Hydrogen in a hard sphere with a rhombic field

In atomic units and without spin, H = ½p² − 1/r + 0.03(x² − y²) in the continuum ball r < 4, with ψ = 0 at its wall. Enclose E, the lowest level with L_z ≡ 0 mod 2, odd parity in y and even parity in z. Levels are counted within that sector.

Bounds are rounded outwards (lower ones and floors down, upper ones up). Gaps come from the printed numbers.

Split off U = 0.03(x² − y²), which is at least −0.48 in the ball. The rest separates, and local energies bound its first levels:
level | orbital (m) | at least | with U = −0.48
1 | 3d (2) | 0.6213 | 0.1413
2 | 5g (2) | 1.7299 | 1.2499
3 | 5g (4) | 1.7299 | 1.2499
4 | 4d (2) | 2.0684 | 1.5884
5 | 7i (2) | 3.1156 | 2.6356

Try f = r²(4 − r)Y(2, 2), where Y(ℓ, m) are normalized spherical harmonics with Condon–Shortley signs, taken real and going as sin mφ.
  (x² − y²)Y(2, 2) = r²[(2√21/21)Y(4, 4)], and ⟨r²⟩ = 448/55.
With ⟨½p²⟩ = 9/8 and ⟨1/r⟩ = 3/8, E ≤ 1.125 − 0.375 ≤ 0.7500, and the variance is 0.5848. Temple's bound E ≥ ⟨H⟩ − variance/(ρ − ⟨H⟩) needs a floor ρ under level 2 but above ⟨H⟩, and 1.2499 is one.

To raise it, replace U by sU − 0.48(1 − s), so that every level rises with s. A floor ρ for one level then stays valid at larger s. There, each negative root of (H − ρ)v = μ(H − ρ)²v in a basis gives a floor ρ + 1/μ for one of the levels below (Lehmann). With 168 polynomials, and each s chosen beforehand from their Ritz values:
s | floor used | new floors, from level 1 | seconds, given the matrices
1 | 2.6356 for level 5 | 0.6133, 1.6877, 1.7551, 2.0754 | 0.01
With ρ = 1.6877 as the floor for level 2, the single function f gives E ≥ 0.75000 − 0.5848/0.9377 ≥ 0.12. Four orthogonal functions, each normalized, do better:
function | row of H | row of H² | coefficient
r²(4 − r)Y(2, 2) | 0.75000, 0.49758, 0.11353, 0 | 1.14726, 3.11558, 0.36898, 0.21049 | 100
r²(4 − r)(r − 14/5)Y(2, 2) | 0.49758, 2.55357, 0.07043, 0.08705 | 3.11558, 13.39751, 0.52382, 0.92099 | −23
r⁴(4 − r)Y(4, 4) | 0.11353, 0.07043, 2.11250, 1.14614 | 0.36898, 0.52382, 7.96930, 16.72579 | −8
r⁴(4 − r)(r − 22/7)Y(4, 4) | 0, 0.08705, 1.14614, 5.22159 | 0.21049, 0.92099, 16.72579, 60.65898 | 2
That mixture has ⟨H⟩ ≈ 6517.64205/10597 ≈ 0.61505, ⟨H²⟩ ≈ 4047.52331/10597 ≈ 0.38195 and variance 0.00366, so 0.6116 ≤ E ≤ 0.6151.

Lehmann's lower bound is Temple's for the best mixture. Here it and Ritz's upper bound use polynomials in r, x, y and z that vanish at the wall, and Δ ≈ 1.07 is the distance to level 2.
degree | functions | Lehmann from 1.2499 | Lehmann from 1.6877 | Ritz | gap/Δ | seconds, given the matrices
3 | 1 | −0.5 | 0.12 | 0.76 | 0.60 | 0.005
4 | 2 | 0.602 | 0.610 | 0.622 | 0.011 | 0.005
5 | 5 | 0.6064 | 0.6121 | 0.6159 | 0.0036 | 0.005
6 | 8 | 0.61297 | 0.61330 | 0.61345 | 1.4e-4 | 0.005
7 | 14 | 0.61325 | 0.613363 | 0.613398 | 3.3e-5 | 0.005
9 | 30 | 0.61338129 | 0.61338166 | 0.61338185 | 1.8e-7 | 0.006

The best function has ⟨x² − y²⟩ ≈ −0.532 (f has 0), and its largest weights are 0.9928 on Y(2, 2), 0.0071 on Y(4, 4), 1.7e-5 on Y(6, 6) and 6.9e-6 on Y(4, 2) (uncertified).

Scaling the applied field:
factor | steps in s | level 2's floor before | after | lower | upper
0.1 | 0 | 1.6819 | 1.6819 | 0.621276 | 0.621277
0.3 | 1 | 1.5859 | 1.7189 | 0.620639 | 0.620640
0.7 | 2 | 1.3939 | 1.6868 | 0.617451 | 0.617452
1 | 1 | 1.2499 | 1.6877 | 0.613381 | 0.613382
1.3 | 1 | 1.1059 | 1.6722 | 0.607864 | 0.607866